Choosing operators to bound an observable: 4 electrons in 5 orbitals of ZnOH⁻ with its O–H bond stretched to 1.10 Å

ZnOH⁻, with its O–H bond stretched from 0.96 to 1.10 Å. Bond lengths in Å: Zn–O 1.81. We keep 4 electrons in 5 localized RHF/def2-SVP orbitals, and freeze the other 36. Filled in the mean field: 1 = σ(Zn–O), 2 = σ(O–H). Empty: 3 = p(Zn), 4 = σ*(O–H), 5 = σ*(Zn–O).

Let a_p and b_p remove an up and a down electron from orbital p, and E_pq = a_p†a_q + b_p†b_q. Then H = Σ h_pq E_pq + ½ Σ (pq|rs) (E_pq E_rs − δ_qr E_ps) is defined by these rounded integrals, with h_pq = h_qp and (pq|rs) = (qp|rs) = (rs|pq). Any others are set to zero. That can drop small repulsion integrals, apart from their mean field, which we add to h. With that and the rounding, this H is only a model of the active space. Energies are in millihartree.
h11 = −2556, h22 = −2278, h33 = −614, h44 = −1460, h55 = −748, h12 = −318, h13 = −8, h14 = −12, h15 = 333, h23 = 112, h24 = −388, h25 = 1, h34 = 46, h35 = −44, h45 = 38
(11|11) = 835, (11|22) = 538, (11|33) = 297, (11|44) = 530, (11|55) = 426, (22|22) = 725, (22|33) = 232, (22|44) = 669, (22|55) = 310, (33|33) = 356, (33|44) = 226, (33|55) = 307, (44|44) = 676, (44|55) = 305, (55|55) = 343
(12|12) = 39, (14|14) = 45, (15|15) = 71, (23|23) = 7, (24|24) = 189, (25|25) = 8, (35|35) = 26, (45|45) = 10
(11|12) = 10, (11|14) = −49, (11|15) = −156, (11|23) = −31, (11|24) = 177, (11|34) = −26, (11|45) = 34, (22|12) = 60, (22|14) = 40, (22|15) = −93, (22|23) = −51, (22|24) = 71, (22|25) = −7, (22|34) = −11, (22|35) = 12, (22|45) = 13, (33|14) = −11, (33|15) = 11, (33|23) = 8, (33|24) = 32, (33|25) = −10, (33|45) = 8, (44|12) = 36, (44|14) = 24, (44|15) = −97, (44|23) = −47, (44|24) = 39, (44|34) = −9, (44|35) = 8, (44|45) = 20, (55|14) = −20, (55|15) = −25, (55|24) = 61, (55|25) = −7, (55|45) = 14
(12|14) = 36, (12|15) = −6, (12|23) = −8, (12|24) = 19, (12|25) = −8, (12|35) = 12, (12|45) = −11, (14|15) = 12, (14|23) = −6, (14|24) = −14, (14|25) = −9, (14|35) = 12, (14|45) = −15, (15|23) = 14, (15|24) = −53, (15|34) = 11, (15|45) = −10, (23|24) = −7, (24|34) = −22, (24|35) = −8

E₀ is the lowest energy of this finite-basis H for 4 electrons with total spin 0. ⟨H⟩ is linear in the moments γ_pq = ⟨E_pq⟩ and Γ(pq|rs) = ⟨E_pq E_rs⟩ − δ_qr γ_ps, the spin-free one- and two-electron reduced density matrices (RDMs). As H is real, we can take the state to be real, with γ_pq = γ_qp and Γ(pq|rs) = Γ(rs|pq) = Γ(qp|sr). Minimizing ⟨H⟩ over all values of the moments that meet a chosen set of necessary conditions is a semidefinite program, and gives a lower bound (the variational 2-RDM method, or bootstrap).

Our operators are the excitations E_pq, the triplet excitations M_pq = √6 b_p†a_q, the singlet pairs S_pq = b_q a_p + b_p a_q, the triplet pairs T_pq = √6 a_q a_p, the hole pairs S† and T†, and c_p = √2 a_p and c†. The square roots only clear fractions. Averaging a state over all directions of its spin leaves γ and Γ unchanged, so we always do so, for trial states too. Then γ and Γ determine the averages of our operators' products. Normal ordering gives
⟨E_pq†E_rs⟩ = δ_pr γ_qs + Γ(qp|rs)
⟨M_pq†M_rs⟩ = 3δ_pr γ_qs − Γ(qp|rs) − 2Γ(qs|rp)
⟨S_pq†S_rs⟩ = Γ(pr|qs) + Γ(ps|qr)
⟨T_pq†T_rs⟩ = Γ(pr|qs) − Γ(ps|qr)
For holes, add 2δ_pq w_rs + 2δ_rs w_pq − δ_ps w_rq − δ_rq w_ps to each Γ(pq|rs), where w = δ − γ.

The N-representability conditions that we impose are:
- Sum rules, two for the number of electrons and one for the total spin: Σ γ_pp = 4, Σ_r Γ(pq|rr) = 3γ_pq and Σ_r Γ(pr|rq) = 0.
- Box bounds: 0 ≤ γ_pp ≤ 2, 0 ≤ Γ(pp|qq) ≤ 4, and any other γ is within ±1 and Γ within ±2.
- ⟨A†A⟩ ≥ 0 for each single operator A above.
- The square O†O has ⟨O†O⟩ ≥ 0 for every real combination O of the operators in a chosen basis, so that their moment matrix ⟨A†B⟩ is positive semidefinite. It has a block for each type of operator, and the constant 1 counts as type E. Complete blocks give the P (S, T), Q (S†, T†) and G (E, M) conditions.

This H is small enough to diagonalize, so we do that first. To make a trial state, we take the main kets of the exact lowest state, and optimize and round their amplitudes. This trial state, which we don't normalize, gives an upper bound. In its kets, pq creates the singlet pair a_p†b_q† + a_q†b_p†, and pp creates a_p†b_p†.
ψ = 200|11 22⟩ − 25|11 44⟩ − 6|22 55⟩ − 5|12 44⟩ + 5|15 24⟩ − 4|22 44⟩ + 2|15 22⟩ + |14 25⟩ − |15 23⟩ − |22 45⟩
Its energy is U ≈ −6065.786, and its correlation energy, counted from its first ket, is 32. The orbitals hold 1.99, 1.97, 0.00, 0.04 and 0.00 electrons. By the gap we mean U minus the lower bound, and by a gain or loss a rise or fall of the lower bound. We also solve with complete blocks beforehand, and use that bound and E₀ to judge our progress and decide when to stop.

We want to bound X = γ55 in the lowest state with this number and spin. It is the number of electrons in orbital 5, and is 0.0042 in ψ. That lowest state has ⟨H⟩ ≤ U, so we add that to the conditions, and find the least and the greatest X that they allow. We start from the 78 operators that come nearest to annihilating ψ, add 4 by a greedy search for the energy's bound, and drop 31 that add little to it. That gives this basis:
Block E: E14, E15, E21, E23, E24, E25, E32, E33, E42, E45, E54, E55
Block M: all but M15, M31, M32, M33, M34, M35, M41, M42 and M51
Block S: S11, S14, S15, S33, S34, S44, S45, S55
Block S†: S11†, S12†, S14†, S15†, S22†, S24†, S25†
Block T: all but T12 and T34

We first find the interval that complete blocks allow, so that we can stop if ours gets nearly as narrow. At each step we look for single operators or groups of up to three that would rule out the solution at either end, and shortlist them by cheap estimates that use ψ. We try each candidate by solving for both ends again, and keep the one that narrows the interval most per operator. Those that we show or work through are picked afterwards: the winner, the best for each end and for the energy, and a sample that favours the better ones. We give each with the lowest eigenvalue that its block would have at each end's solution, and with what it would gain for the energy's own lower bound. The ends are rounded outwards, and their rises and falls follow from the rounded ends. Choices are made before rounding, and ties or very near ties are broken arbitrarily. Gains, losses and computed bounds follow from the rounded gaps, so a very small gain or loss shows as zero. Moments, matrix entries, weights and other diagnostics are each rounded from unrounded values, so they can disagree in the last digits, or show as zero when small. Numbers are computed in floating point unless they are called proved. Proved bounds are also rounded outwards, and the proof rounds U up. By the minimizer we mean the optimal moments, taken near their analytic centre if they aren't unique.

Step 1. Now 0.0000 ≤ X ≤ 0.1032, and the gap is 31.9. We try 26 candidates, and show 9.
The solution with the least X has Γ(14|25) = 0.50 (−0.03 in ψ; coefficient −18 in ⟨H⟩, counting every term with this moment), Γ(11|22) = 3.75, Γ(12|21) = −1.86, Γ(15|24) = 0, Γ(44|55) = 0 and Γ(45|54) = 0. For O = S45 − 0.2 S12,
⟨O†O⟩ = [Γ(44|55) + Γ(45|54)] + 0.04[Γ(11|22) + Γ(12|21)] − 0.4[Γ(14|25) + Γ(15|24)] = 0.000 + 0.076 − 0.200 = −0.124, against 0.057 in ψ.
add | eigenvalue at the least X | at the greatest | rise of the least X | fall of the greatest | gain for the energy
E13, E52 | −0.12 | −0.17 | 0.0000 | 0.0070 | 1.0
E41 | −0.18 | −0.036 | 0.0000 | 0.0081 | 4.0
M15, M41, M42 | −0.67 | −0.30 | 0.0003 | 0.0365 | 18.6
M41 | −0.19 | −0.10 | 0.0000 | 0.0071 | 3.8
S12 | −0.21 | −0.084 | 0.0000 | 0.0057 | 3.7
S22 | −0.29 | −0.21 | 0.0000 | 0.0298 | 14.7
S44† | −0.35 | −0.18 | 0.0000 | 0.0171 | 14.0
T12†, T14†, T45† | −0.019 | 0.043 | 0.0000 | 0.0000 | 0.0
T12†, T35† | 0.047 | −0.066 | 0.0000 | 0.0012 | 0.0
We keep S22, which takes a singlet pair from σ(O–H).

Step 2. Now 0.0000 ≤ X ≤ 0.0734, and the gap is 17.22. We try 27 candidates, and show 8.
The solution with the least X has Γ(11|14) = 0.04 (0.00 in ψ; coefficient −98 in ⟨H⟩) and Γ(11|11) = 1.95 (1.99 in ψ). For A = S14†, B = S11† and C = S13†,
⟨A†A⟩ = 2 − γ11 − γ44 + Γ(11|44) + Γ(14|41) = 0.0067
⟨A†B⟩ = −2γ14 + 2Γ(11|14) = 0.0046, ⟨B†B⟩ = 4 − 4γ11 + 2Γ(11|11) = 0.008
⟨A†C⟩ = −γ34 + Γ(11|34) + Γ(13|41) = 0.0097, ⟨B†C⟩ = −2γ13 + 2Γ(11|13) = −0.0075, ⟨C†C⟩ = 2 − γ11 − γ33 + Γ(11|33) + Γ(13|31) = 0.025
So O = A − 0.8B − 0.6C has ⟨O†O⟩ = −0.0054, against 0.0075 in ψ.
add | at the least | at the greatest | rise | fall | energy
E22 | −0.0039 | −0.017 | 0.0000 | 0.0023 | 0.33
E41 | −0.12 | −0.026 | 0.0001 | 0.0058 | 2.86
E51 | 0 | −0.092 | 0.0000 | 0.0268 | 5.31
M15, M41, M42 | −0.29 | −0.074 | 0.0003 | 0.0103 | 4.33
M51 | −0.048 | −0.11 | 0.0000 | 0.0045 | 0.35
S12 | −0.15 | −0.066 | 0.0002 | 0.0080 | 4.62
S13† | −0.0035 | −0.00041 | 0.0000 | 0.0000 | 0.02
S23† | −0.0028 | −0.00040 | 0.0000 | 0.0000 | 0.02
We keep E51, which moves an electron from σ(Zn–O) to σ*(Zn–O).

Step 3. Now 0.0000 ≤ X ≤ 0.0466, and the gap is 11.91. We try 24 candidates, and show 8.
The solution with the greatest X has Γ(14|25) = 0.38 (−0.03 in ψ; coefficient −18 in ⟨H⟩). For A = M15, B = M24, C = M42 and D = M51,
⟨A†A⟩ = 3γ55 − 2Γ(11|55) − Γ(15|51) = 0.08
⟨A†B⟩ = −2Γ(12|45) − Γ(15|42) = −0.01, ⟨B†B⟩ = 3γ44 − 2Γ(22|44) − Γ(24|42) = 0.14
⟨A†C⟩ = −2Γ(14|25) − Γ(15|24) = −0.83, ⟨B†C⟩ = −3Γ(24|24) = 0.89, ⟨C†C⟩ = 3γ22 − 2Γ(22|44) − Γ(24|42) = 5.80
⟨A†D⟩ = −3Γ(15|15) = 0.67, ⟨B†D⟩ = −2Γ(14|25) − Γ(15|24) = −0.83, ⟨C†D⟩ = −2Γ(12|45) − Γ(15|42) = −0.01, ⟨D†D⟩ = 3γ11 − 2Γ(11|55) − Γ(15|51) = 5.80
So O = A − B + 0.3C − 0.2D has ⟨O†O⟩ = −0.64, against 0.34 in ψ.
add | at the least | at the greatest | rise | fall | energy
E41 | −0.12 | −0.084 | 0.0001 | 0.0100 | 4.18
E52 | −0.086 | −0.075 | 0.0000 | 0.0067 | 1.59
M15, M42, M51 | −0.30 | −0.34 | 0.0000 | 0.0129 | 3.09
M41, M42, M51 | −0.24 | −0.21 | 0.0004 | 0.0170 | 6.01
M42 | −0.12 | −0.085 | 0.0000 | 0.0031 | 0.84
S12 | −0.15 | −0.12 | 0.0003 | 0.0140 | 5.68
T12 | −0.038 | −0.047 | 0.0000 | 0.0024 | 0.37
T12†, T45† | −0.0084 | 0.030 | 0.0000 | 0.0000 | 0.00
We keep S12, which takes a singlet pair from σ(Zn–O) and σ(O–H).

Step 4. Now 0.0003 ≤ X ≤ 0.0326, and the gap is 6.23. We try 23 candidates, and show 9.
The solution with the greatest X has γ24 = −0.13 (0.00 in ψ; coefficient −776 in ⟨H⟩). For A = S22†, B = S24† and C = S44†,
⟨A†A⟩ = 4 − 4γ22 + 2Γ(22|22) = 0.05
⟨A†B⟩ = −2γ24 + 2Γ(22|24) = 0.011, ⟨B†B⟩ = 2 − γ22 − γ44 + Γ(22|44) + Γ(24|42) = 0.01
⟨A†C⟩ = 2Γ(24|24) = −0.54, ⟨B†C⟩ = −2γ24 + 2Γ(24|44) = 0.26, ⟨C†C⟩ = 4 − 4γ44 + 2Γ(44|44) = 3.91
So O = A − 0.9B + 0.2C has ⟨O†O⟩ = −0.11, against 0.026 in ψ.
add | at the least | at the greatest | rise | fall | energy
E11 | −0.059 | −0.047 | 0.0001 | 0.0023 | 0.42
E22 | −0.055 | −0.044 | 0.0001 | 0.0024 | 0.42
E43 | −0.0080 | −0.015 | 0.0001 | 0.0010 | 0.34
E44 | −0.0068 | −0.0037 | 0.0001 | 0.0003 | 0.09
S44† | −0.10 | −0.083 | 0.0004 | 0.0060 | 1.24
T12 | −0.053 | −0.037 | 0.0001 | 0.0019 | 0.28
T34 | −0.0029 | −0.035 | 0.0000 | 0.0013 | 0.15
T13†, T23†, T34† | −0.049 | 0.030 | 0.0001 | 0.0000 | 0.00
c1†, c2†, c4† | −0.016 | 0.012 | 0.0001 | 0.0000 | 0.00
We keep S44†, which puts a singlet pair into σ*(O–H).

Step 5. Now 0.0007 ≤ X ≤ 0.0266, and the gap is 4.99. We try 22 candidates, and show 8.
The solution with the greatest X has Γ(14|23) = 0.11 (0.00 in ψ; coefficient −12 in ⟨H⟩) and Γ(15|23) = −0.08 (−0.02 in ψ; coefficient 28 in ⟨H⟩). For A = E23, B = E41 and C = E51,
⟨A†A⟩ = γ33 + Γ(23|32) = 0.0040
⟨A†B⟩ = Γ(14|23) = 0.112, ⟨B†B⟩ = γ11 + Γ(14|41) = 1.94
⟨A†C⟩ = Γ(15|23) = −0.078, ⟨B†C⟩ = Γ(14|51) = 0.00, ⟨C†C⟩ = γ11 + Γ(15|51) = 1.98
So O = A − 0.06B + 0.04C has ⟨O†O⟩ = −0.0055, against 0.0089 in ψ.
add | at the least | at the greatest | rise | fall | energy
E11 | −0.0018 | −0.015 | 0.0000 | 0.0023 | 0.53
E13 | −0.0088 | −0.030 | 0.0000 | 0.0027 | 0.58
E41 | −0.0034 | −0.013 | 0.0001 | 0.0027 | 0.80
M42 | −0.028 | −0.037 | 0.0001 | 0.0016 | 0.47
S13 | −0.0049 | −0.0073 | 0.0000 | 0.0005 | 0.16
T12, T34 | −0.0047 | −0.040 | 0.0000 | 0.0028 | 0.59
T12†, T24†, T34† | −0.0020 | 0.013 | 0.0000 | 0.0000 | 0.00
T12†, T34† | −0.0012 | 0.014 | 0.0000 | 0.0000 | 0.00
We keep E41, which moves an electron from σ(Zn–O) to σ*(O–H).

Step 6. Now 0.0008 ≤ X ≤ 0.0239, and the gap is 4.19. We try 22 candidates, and show 8.
The solution with the greatest X has Γ(11|23) = 0.12 (0.00 in ψ; coefficient −62 in ⟨H⟩) and Γ(15|23) = −0.08 (−0.02 in ψ; coefficient 28 in ⟨H⟩). For A = E23, B = E51 and C = E11,
⟨A†A⟩ = γ33 + Γ(23|32) = 0.0056
⟨A†B⟩ = Γ(15|23) = −0.081, ⟨B†B⟩ = γ11 + Γ(15|51) = 1.98
⟨A†C⟩ = Γ(11|23) = 0.123, ⟨B†C⟩ = Γ(11|15) = 0.10, ⟨C†C⟩ = γ11 + Γ(11|11) = 3.94
So O = A + 0.04B − 0.03C has ⟨O†O⟩ = −0.0018, against 0.0054 in ψ.
add | at the least | at the greatest | rise | fall | energy
1 | −0.0028 | −0.017 | 0.0001 | 0.0028 | 0.80
E11 | −0.0029 | −0.017 | 0.0001 | 0.0029 | 0.82
E22 | −0.0029 | −0.019 | 0.0001 | 0.0029 | 0.81
E44 | −0.000083 | −0.0012 | 0.0000 | 0.0003 | 0.07
M42 | −0.033 | −0.039 | 0.0002 | 0.0012 | 0.44
S13† | −0.00041 | −0.00013 | 0.0000 | 0.0000 | 0.02
S34† | −0.0013 | −0.0024 | 0.0000 | 0.0000 | 0.03
S55† | −0.00051 | −0.021 | 0.0000 | 0.0018 | 0.29
We keep E11, which counts the electrons in σ(Zn–O).

Step 7. Now 0.0009 ≤ X ≤ 0.0210, and the gap is 3.37. We try 23 candidates, and show 6.
The solution with the greatest X has Γ(24|34) = 0.0061 (0.000 in ψ; coefficient −44 in ⟨H⟩), Γ(22|22) = 1.95, Γ(22|23) = 0.005, Γ(22|33) = 0.002, Γ(23|32) = 0.002, Γ(24|24) = −0.253 and Γ(44|44) = 0.0366. For O = S23 − 0.9 S44 − 0.1 S22,
⟨O†O⟩ = [Γ(22|33) + Γ(23|32)] + 1.62Γ(44|44) + 0.02Γ(22|22) − 3.6Γ(24|34) − 0.4Γ(22|23) + 0.36Γ(24|24) = 0.0040 + 0.0593 + 0.0390 − 0.0220 − 0.0020 − 0.0911 = −0.0128, against 0.0062 in ψ.
add | at the least | at the greatest | rise | fall | energy
1 | −0.00044 | −0.0042 | 0.0000 | 0.0031 | 0.53
E22 | −0.000091 | −0.0021 | 0.0000 | 0.0008 | 0.06
M42 | −0.024 | −0.027 | 0.0001 | 0.0015 | 0.40
S23 | −0.017 | −0.013 | 0.0001 | 0.0004 | 0.18
S13†, S45†, S55† | −0.0010 | −0.017 | 0.0000 | 0.0044 | 0.79
S55† | −0.00062 | −0.016 | 0.0000 | 0.0024 | 0.38
We keep the constant.

Step 8. Now 0.0009 ≤ X ≤ 0.0179, and the gap is 2.842. We try 24 candidates, and show 9.
The solution with the greatest X has Γ(15|15) = −0.15 (−0.06 in ψ; coefficient 71 in ⟨H⟩) and Γ(11|55) = 0.011 (0.002 in ψ). For A = M15, B = M51 and C = M42,
⟨A†A⟩ = 3γ55 − 2Γ(11|55) − Γ(15|51) = 0.027
⟨A†B⟩ = −3Γ(15|15) = 0.441, ⟨B†B⟩ = 3γ11 − 2Γ(11|55) − Γ(15|51) = 5.92
⟨A†C⟩ = −2Γ(14|25) − Γ(15|24) = −0.15, ⟨B†C⟩ = −2Γ(12|45) − Γ(15|42) = −0.01, ⟨C†C⟩ = 3γ22 − 2Γ(22|44) − Γ(24|42) = 5.87
So O = A − 0.07B + 0.03C has ⟨O†O⟩ = −0.0094, against 0.014 in ψ.
add | at the least | at the greatest | rise | fall | energy
E13 | −0.0046 | −0.014 | 0.0001 | 0.0010 | 0.239
E22 | −0.000065 | −0.00013 | 0.0000 | 0.0001 | 0.006
E52 | −0.00016 | −0.0011 | 0.0000 | 0.0003 | 0.046
M15, M42, M51 | −0.021 | −0.039 | 0.0002 | 0.0028 | 0.527
M42 | −0.021 | −0.018 | 0.0002 | 0.0007 | 0.235
S23 | −0.015 | −0.012 | 0.0001 | 0.0004 | 0.174
S55† | −0.00077 | −0.015 | 0.0001 | 0.0020 | 0.324
T34 | −0.00063 | −0.016 | 0.0000 | 0.0005 | 0.032
T14†, T24†, T34† | −0.000034 | 0.0065 | 0.0000 | 0.0000 | 0.000
We keep S55†, which puts a singlet pair into σ*(Zn–O).

Step 9. Now 0.00101 ≤ X ≤ 0.01588, and the gap is 2.518. We try 23 candidates, and show 8.
The solution with the least X has γ23 = 0.024 (0.000 in ψ; coefficient 224 in ⟨H⟩) and Γ(22|44) = 0.0048 (0.0062 in ψ). For A = T24†, B = T13† and C = T34†,
⟨A†A⟩ = 6 − 3γ22 − 3γ44 + Γ(22|44) − Γ(24|42) = 0.00080
⟨A†B⟩ = Γ(12|34) − Γ(14|32) = 0.0004, ⟨B†B⟩ = 6 − 3γ11 − 3γ33 + Γ(11|33) − Γ(13|31) = 0.009
⟨A†C⟩ = −3γ23 + Γ(23|44) − Γ(24|43) = −0.0712, ⟨B†C⟩ = 3γ14 + Γ(13|34) − Γ(14|33) = 0.045, ⟨C†C⟩ = 6 − 3γ33 − 3γ44 + Γ(33|44) − Γ(34|43) = 5.89
So O = A − 0.1B + 0.013C has ⟨O†O⟩ = −0.00016, against 0.0017 in ψ.
add | at the least | at the greatest | rise | fall | energy
E12 | −0.00026 | −0.0027 | 0.00002 | 0.00092 | 0.142
E34 | −0.00032 | −0.00011 | 0.00002 | 0.00007 | 0.023
M31 | −0.00014 | −0.0018 | 0.00000 | 0.00010 | 0.013
M42 | −0.021 | −0.020 | 0.00015 | 0.00088 | 0.281
S23 | −0.015 | −0.013 | 0.00010 | 0.00038 | 0.156
S45† | −0.00091 | −0.011 | 0.00006 | 0.00163 | 0.321
T12 | −0.0014 | −0.0038 | 0.00003 | 0.00044 | 0.117
T13†, T24†, T34† | −0.00016 | 0.0088 | 0.00000 | 0.00000 | 0.000
We keep S45†, which puts a singlet pair into σ*(O–H) and σ*(Zn–O).

Step 10. Now 0.00107 ≤ X ≤ 0.01425, and the gap is 2.197. We try 23 candidates, and show 8.
The solution with the greatest X has Γ(24|34) = 0.0057 (0.000 in ψ; coefficient −44 in ⟨H⟩), Γ(22|22) = 1.96, Γ(22|23) = 0.002, Γ(22|33) = 0.002, Γ(23|32) = 0.001, Γ(24|24) = −0.248 and Γ(44|44) = 0.0346. For O = S23 − 0.9 S44 − 0.1 S22,
⟨O†O⟩ = [Γ(22|33) + Γ(23|32)] + 1.62Γ(44|44) + 0.02Γ(22|22) − 3.6Γ(24|34) − 0.4Γ(22|23) + 0.36Γ(24|24) = 0.0030 + 0.0561 + 0.0392 − 0.0205 − 0.0008 − 0.0893 = −0.0123, against 0.0062 in ψ.
add | at the least | at the greatest | rise | fall | energy
E12 | −0.00028 | −0.0024 | 0.00001 | 0.00048 | 0.085
E13 | −0.0053 | −0.011 | 0.00007 | 0.00073 | 0.239
M15, M42, M51 | −0.020 | −0.027 | 0.00021 | 0.00128 | 0.384
M42 | −0.020 | −0.016 | 0.00014 | 0.00054 | 0.222
S23 | −0.014 | −0.010 | 0.00011 | 0.00028 | 0.149
S13†, S33†, S35† | −0.00038 | −0.0010 | 0.00001 | 0.00008 | 0.018
S34† | −0.000079 | −0.00026 | 0.00000 | 0.00003 | 0.001
T12 | −0.0014 | −0.0042 | 0.00004 | 0.00047 | 0.109
We keep E13, which moves an electron from p(Zn) to σ(Zn–O).

Step 11. Now 0.00114 ≤ X ≤ 0.01352, and the gap is 1.958. We try 23 candidates, and show 10.
The solution with the least X has γ14 = 0.013 (0.000 in ψ; coefficient −24 in ⟨H⟩). For A = T24†, B = T12† and C = T34†,
⟨A†A⟩ = 6 − 3γ22 − 3γ44 + Γ(22|44) − Γ(24|42) = 0.00054
⟨A†B⟩ = 3γ14 + Γ(12|24) − Γ(14|22) = 0.00128, ⟨B†B⟩ = 6 − 3γ11 − 3γ22 + Γ(11|22) − Γ(12|21) = 0.0038
⟨A†C⟩ = −3γ23 + Γ(23|44) − Γ(24|43) = −0.061, ⟨B†C⟩ = Γ(13|24) − Γ(14|23) = −0.063, ⟨C†C⟩ = 6 − 3γ33 − 3γ44 + Γ(33|44) − Γ(34|43) = 5.89
So O = A − 0.2B + 0.01C has ⟨O†O⟩ = −0.00020, against 0.0011 in ψ.
add | at the least | at the greatest | rise | fall | energy
E12 | −0.00045 | −0.0024 | 0.00002 | 0.00045 | 0.091
E12, E22, E52 | −0.0010 | −0.0038 | 0.00006 | 0.00083 | 0.182
M15 | −0.00076 | −0.0043 | 0.00000 | 0.00018 | 0.009
M42 | −0.017 | −0.0084 | 0.00011 | 0.00029 | 0.138
M51 | −0.0013 | −0.0024 | 0.00001 | 0.00011 | 0.008
S13 | −0.0025 | −0.0031 | 0.00003 | 0.00014 | 0.033
S23 | −0.012 | −0.0038 | 0.00008 | 0.00008 | 0.069
S35 | −0.0025 | −0.0041 | 0.00006 | 0.00024 | 0.071
T34 | −0.00079 | −0.0021 | 0.00002 | 0.00008 | 0.020
T12†, T24†, T34† | −0.00021 | 0.0036 | 0.00000 | 0.00000 | 0.000
We keep E12, which moves an electron from σ(O–H) to σ(Zn–O).

Step 12. Now 0.00116 ≤ X ≤ 0.01307, and the gap is 1.867. We try 22 candidates, and show 8.
The solution with the greatest X has Γ(35|44) = 0.0029 (0.0000 in ψ; coefficient 16 in ⟨H⟩) and Γ(34|45) = −0.0020 (0.0000 in ψ; coefficient 0 in ⟨H⟩). For A = T34, B = T13, C = T45 and D = T12,
⟨A†A⟩ = Γ(33|44) − Γ(34|43) = 0.0017
⟨A†B⟩ = Γ(13|34) − Γ(14|33) = −0.0019, ⟨B†B⟩ = Γ(11|33) − Γ(13|31) = 0.002
⟨A†C⟩ = Γ(34|45) − Γ(35|44) = −0.0048, ⟨B†C⟩ = Γ(14|35) − Γ(15|34) = −0.0026, ⟨C†C⟩ = Γ(44|55) − Γ(45|54) = 0.013
⟨A†D⟩ = Γ(13|24) − Γ(14|23) = −0.059, ⟨B†D⟩ = Γ(11|23) − Γ(12|31) = 0.00, ⟨C†D⟩ = Γ(14|25) − Γ(15|24) = −0.08, ⟨D†D⟩ = Γ(11|22) − Γ(12|21) = 5.86
So O = A + 0.6B + 0.5C + 0.02D has ⟨O†O⟩ = −0.0046, against 0.00063 in ψ.
add | at the least | at the greatest | rise | fall | energy
E31 | −0.00089 | −0.00073 | 0.00004 | 0.00016 | 0.075
E44 | −0.00043 | −0.00020 | 0.00003 | 0.00021 | 0.052
M15 | −0.00058 | −0.0056 | 0.00000 | 0.00026 | 0.012
M15, M42, M51 | −0.018 | −0.025 | 0.00022 | 0.00165 | 0.374
M42 | −0.017 | −0.010 | 0.00012 | 0.00035 | 0.158
S23 | −0.011 | −0.0056 | 0.00009 | 0.00014 | 0.090
S33†, S35† | −0.0021 | −0.0013 | 0.00002 | 0.00007 | 0.036
T12, T34 | −0.0013 | −0.0049 | 0.00005 | 0.00035 | 0.051
We keep M15, M42 and M51.

Step 13. Now 0.00138 ≤ X ≤ 0.01142, and the gap is 1.493. We try 19 candidates, and show 6.
The solution with the greatest X has Γ(23|34) = −0.0007 (0.0000 in ψ; coefficient 0 in ⟨H⟩) and Γ(15|23) = −0.048 (−0.020 in ψ; coefficient 28 in ⟨H⟩). For A = E23, B = E43 and C = E51,
⟨A†A⟩ = γ33 + Γ(23|32) = 0.00169
⟨A†B⟩ = Γ(23|34) = −0.00066, ⟨B†B⟩ = γ33 + Γ(34|43) = 0.00051
⟨A†C⟩ = Γ(15|23) = −0.0482, ⟨B†C⟩ = Γ(15|43) = −0.0008, ⟨C†C⟩ = γ11 + Γ(15|51) = 1.99
So O = A + B + 0.02C has ⟨O†O⟩ = −0.00028, against 0.00031 in ψ.
add | at the least | at the greatest | rise | fall | energy
E22 | −0.00050 | −0.00048 | 0.00006 | 0.00037 | 0.104
E31 | −0.00020 | −0.00037 | 0.00002 | 0.00008 | 0.020
E43 | −0.00064 | −0.0011 | 0.00003 | 0.00016 | 0.056
M41 | −0.0011 | −0.0016 | 0.00003 | 0.00012 | 0.028
S24, S35 | −0.0024 | −0.0014 | 0.00005 | 0.00016 | 0.056
S35† | −0.00015 | −0.00059 | 0.00000 | 0.00003 | 0.008
We keep E22, which counts the electrons in σ(O–H).

Step 14. Now 0.00144 ≤ X ≤ 0.01105, and the gap is 1.389. We try 16 candidates, and show 8.
The solution with the greatest X has Γ(13|54) = 0.0011 (0.0000 in ψ; coefficient 0 in ⟨H⟩) and Γ(13|25) = 0.027 (0.010 in ψ; coefficient 0 in ⟨H⟩). For A = E13, B = E45, C = E21 and D = E52,
⟨A†A⟩ = γ33 + Γ(13|31) = 0.000564
⟨A†B⟩ = Γ(13|54) = 0.00112, ⟨B†B⟩ = γ55 + Γ(45|54) = 0.00935
⟨A†C⟩ = Γ(12|13) = 0.00022, ⟨B†C⟩ = Γ(12|45) = 0.0138, ⟨C†C⟩ = γ11 + Γ(12|21) = 0.0343
⟨A†D⟩ = Γ(13|25) = 0.0275, ⟨B†D⟩ = Γ(25|45) = −0.0006, ⟨C†D⟩ = Γ(12|52) = 0.000, ⟨D†D⟩ = γ22 + Γ(25|52) = 1.96
So O = A − 0.3B + 0.1C − 0.014D has ⟨O†O⟩ = −0.00010, against 0.00028 in ψ.
add | at the least | at the greatest | rise | fall | energy
E43 | −0.00047 | −0.00060 | 0.00002 | 0.00008 | 0.027
E52 | −0.00028 | −0.00086 | 0.00005 | 0.00028 | 0.111
M31 | −0.00056 | −0.0013 | 0.00001 | 0.00009 | 0.022
M41 | −0.0012 | −0.0016 | 0.00004 | 0.00013 | 0.041
S13 | −0.00050 | −0.00051 | 0.00001 | 0.00002 | 0.013
S24 | −0.00068 | −0.00011 | 0.00000 | 0.00000 | 0.001
S13† | −0.000004 | −0.00014 | 0.00000 | 0.00002 | 0.002
S23† | −0.000034 | −0.000022 | 0.00000 | 0.00001 | 0.001
We keep E52, which moves an electron from σ(O–H) to σ*(Zn–O).

Step 15. Now 0.00149 ≤ X ≤ 0.01077, and the gap is 1.278. We try 21 candidates, and show 8.
The solution with the greatest X has Γ(15|23) = −0.044 (−0.020 in ψ; coefficient 28 in ⟨H⟩) and Γ(13|25) = 0.020 (0.010 in ψ; coefficient 0 in ⟨H⟩). For A = T35, B = T13 and C = T12,
⟨A†A⟩ = Γ(33|55) − Γ(35|53) = 0.00034
⟨A†B⟩ = Γ(13|35) − Γ(15|33) = 0.0002, ⟨B†B⟩ = Γ(11|33) − Γ(13|31) = 0.001
⟨A†C⟩ = Γ(13|25) − Γ(15|23) = 0.064, ⟨B†C⟩ = Γ(11|23) − Γ(12|31) = −0.02, ⟨C†C⟩ = Γ(11|22) − Γ(12|21) = 5.87
So O = A − 0.2B − 0.01C has ⟨O†O⟩ = −0.00047, against 0.00015 in ψ.
add | at the least | at the greatest | rise | fall | energy
M31 | −0.00048 | −0.0013 | 0.00001 | 0.00010 | 0.021
M41 | −0.0010 | −0.0014 | 0.00005 | 0.00016 | 0.061
S35 | −0.00067 | −0.0016 | 0.00003 | 0.00015 | 0.049
S13† | −0.000002 | −0.000068 | 0.00000 | 0.00001 | 0.001
S23† | −0.000029 | −0.000024 | 0.00000 | 0.00001 | 0.002
S33† | −0.00013 | −0.00054 | 0.00001 | 0.00004 | 0.007
S33†, S34† | −0.00020 | −0.00054 | 0.00001 | 0.00005 | 0.013
T12 | −0.00020 | −0.0010 | 0.00002 | 0.00020 | 0.034
We keep T12, which takes a triplet pair from σ(Zn–O) and σ(O–H).

Step 16. Now 0.00151 ≤ X ≤ 0.01057, and the gap is 1.244. We try 19 candidates, and show 6.
The solution with the least X has Γ(55|55) = 0.0007 (0.0018 in ψ). For A = S55, B = S24 and C = S11,
⟨A†A⟩ = 2Γ(55|55) = 0.00131
⟨A†B⟩ = 2Γ(25|45) = 0.00082, ⟨B†B⟩ = Γ(22|44) + Γ(24|42) = 0.0035
⟨A†C⟩ = 2Γ(15|15) = −0.0713, ⟨B†C⟩ = 2Γ(12|14) = −0.001, ⟨C†C⟩ = 2Γ(11|11) = 3.99
So O = A − 0.2B + 0.02C has ⟨O†O⟩ = −0.00013, against 0.00066 in ψ.
add | at the least | at the greatest | rise | fall | energy
E31 | −0.00012 | −0.00032 | 0.00002 | 0.00009 | 0.025
E53 | −0.00018 | −0.00049 | 0.00002 | 0.00010 | 0.040
M41 | −0.0011 | −0.0015 | 0.00006 | 0.00016 | 0.061
S23 | −0.00046 | −0.00010 | 0.00001 | 0.00000 | 0.004
S24 | −0.00053 | −0.00015 | 0.00000 | 0.00000 | 0.001
T34 | −0.00013 | −0.00082 | 0.00001 | 0.00004 | 0.004
We keep M41, which moves an electron from σ(Zn–O) to σ*(O–H) and flips its spin.

Step 17. Now 0.00157 ≤ X ≤ 0.01041, and the gap is 1.183. We try 21 candidates, and show 10.
The solution with the greatest X has Γ(34|55) = −0.0014 (−0.0004 in ψ; coefficient 0 in ⟨H⟩) and Γ(33|35) = −0.00026 (0.00000 in ψ; coefficient 0 in ⟨H⟩). For A = S35, B = S33 and C = S45,
⟨A†A⟩ = Γ(33|55) + Γ(35|53) = 0
⟨A†B⟩ = 2Γ(33|35) = −0.0005, ⟨B†B⟩ = 2Γ(33|33) = 0.0006
⟨A†C⟩ = Γ(34|55) + Γ(35|54) = −0.0013, ⟨B†C⟩ = 2Γ(34|35) = −0.0003, ⟨C†C⟩ = Γ(44|55) + Γ(45|54) = 0.004
So O = A + 0.5B + 0.3C has ⟨O†O⟩ = −0.00086, against 0.000040 in ψ.
add | at the least | at the greatest | rise | fall | energy
E31 | −0.00012 | −0.00028 | 0.00002 | 0.00009 | 0.026
E43 | −0.00017 | −0.00049 | 0.00001 | 0.00005 | 0.013
E53 | −0.00012 | −0.00048 | 0.00001 | 0.00011 | 0.042
M31 | −0.00025 | −0.0010 | 0.00000 | 0.00006 | 0.011
S13 | −0.00013 | −0.00035 | 0.00000 | 0.00001 | 0.003
S23 | −0.00011 | −0.00019 | 0.00000 | 0.00000 | 0.000
S24 | −0.00028 | −0.00029 | 0.00000 | 0.00000 | 0.001
S35 | −0.00092 | −0.0010 | 0.00003 | 0.00011 | 0.039
S33† | −0.00014 | −0.00039 | 0.00000 | 0.00002 | 0.004
S34† | −0.00010 | −0.00011 | 0.00000 | 0.00002 | 0.006
We keep S35, which takes a singlet pair from p(Zn) and σ*(Zn–O).

Step 18. Now 0.00160 ≤ X ≤ 0.01030, and the gap is 1.144. We try 21 candidates, and show 6.
add | at the least | at the greatest | rise | fall | energy
E31 | −0.00012 | −0.00016 | 0.00002 | 0.00007 | 0.021
E34, E43, E53 | −0.00024 | −0.00090 | 0.00003 | 0.00039 | 0.090
E43, E53 | −0.00018 | −0.00087 | 0.00002 | 0.00031 | 0.069
E53 | −0.000069 | −0.00043 | 0.00001 | 0.00013 | 0.037
S13 | −0.00013 | −0.00042 | 0.00000 | 0.00004 | 0.008
S23 | −0.000092 | −0.00015 | 0.00000 | 0.00001 | 0.003
We keep E43 and E53.

We have added 21 operators. We stop here, because little is left to gain in this way. A greedy search for the energy's bound, in which we allow larger groups, would have added the same ones.
basis | least X | greatest X | energy's gap
chosen for X | 0.0016 | 0.0100 | 1.075
complete | 0.0017 | 0.0096 | 0.974

For a proof, we bound H + fX from below with our basis, where 1/|f| is about the multiplier of the energy condition at each end. The certificates, rounded to rational numbers and verified in exact arithmetic, prove that in every state with this number and spin:
⟨H⟩ + 950X ≥ −6064.25, so ⟨H⟩ ≤ −6065.78 gives X ≥ 0.0016.
⟨H⟩ − 340X ≥ −6069.19, so ⟨H⟩ ≤ −6065.78 gives X ≤ 0.0101.
So we have proved 0.0016 ≤ X ≤ 0.0101 in the lowest state of this H with this number and spin. The exact state from our earlier diagonalization has X ≈ 0.0042.